57 electrons in a three-dimensional parabolic dot

N = 57 electrons have H = Σ½(pᵢ² + rᵢ²) + ΣV(rᵢⱼ) on ℝ³, in oscillator units, with V = 2/r for each of 1596 pair distances r. This is Hooke's atom with ω = 1/4 in atomic units. E is the ground-state energy.

Bounds are rounded outwards (lower ones down, upper ones up). Gaps come from the printed numbers.

Filling shells gives 2 × 1.5 + 6 × 2.5 + 12 × 3.5 + 20 × 4.5 + 17 × 5.5 = 243.5 for V = 0, of which 242 is internal. Keeping fractions x of the internal kinetic energy and y of the trap leaves 242√(xy).

Tangent: convexity in r² gives 1/r ≥ 3/(2 × 5.05) − r²/(2 × 5.05³). Over 1596 pairs that uses 57 × 2/5.05³ = 0.88518 of the trap, so E ≥ 1.5 + 242√0.11482 + 4788/5.05, at least 1031.62.

Pairs: give them 0.4 of the kinetic energy and 0.93 of the trap, as 0.8p²/57 + 0.93r²/114 + 2/r each. Its levels are certified to be at least 0.6225 if even and 0.6237 if odd, and the Young diagram [2²⁸,1] allows the most even pairs, (1596 − 756)/2 = 420. So E ≥ 1.5 + 242√(0.6 × 0.07) + 420 × 0.6225 + 1176 × 0.6237 ≥ 1046.01. Giving them everything, as Hall and Post do, yields 1041.42.

Onsager: centre a countercharge 57 on the centre of mass, ρ = 0, filling a ball of radius 5. Its potential is at least 85.5(1 − ρ²/75)/5, and its self-energy is 1949.4/5. Spreading each electron in a ball of radius 5/∛57 costs at most 0.9∛57/5. As field energy is positive, ΣV + 0.91200 × ½Σρᵢ² ≥ 2 × (584.820 − 39.486) up to rounding, so E ≥ 1.5 + 242√0.08800 + 1090.668, at least 1163.95.

From above, average the C(30, 17) determinants of least quanta at internal frequency Ω. By relative quanta q, with 1/r in units of √(Ω/2π):
q | pairs | ⟨1/r⟩ | product
0 | 38151/464 | 2 | 164.444
1 | 195183/464 | 4/3 | 560.871
2 | 153249/928 | 7/6 | 192.662
3 | 429195/928 | 1 | 462.495
4 | 56745/464 | 11/12 | 112.104
5 | 56469/232 | 5/6 | 202.834
6 | 40845/928 | 25/32 | 34.386
7 | 48195/928 | 35/48 | 37.869
8 | 1785/464 | 133/192 | 2.665
The sum is 1770.330, so the energy is 1.5 + 121(Ω + 1/Ω) + 1412.519√Ω, and Ω = 0.29 gives E ≤ 1214.50.

Relative to the shift 1214.50 − 243.5, the gaps are 19% for the tangent, 17% for pairs and 5.2% for Onsager, so 1163.95 ≤ E ≤ 1214.50.

For other N:
N | free | tangent point | tangent bound | radius | Onsager | Ω | upper
28 | 96 | 4.1 | 319.00 | 4.05 | 349.60 | 0.37 | 371.61
56 | 238 | 5 | 1001.76 | 5 | 1129.59 | 0.29 | 1179.30
58 | 249 | 5.1 | 1061.54 | 5.05 | 1198.51 | 0.29 | 1250.13
114 | 603 | 6.25 | 3247.83 | 6.25 | 3739.81 | 0.23 | 3852.85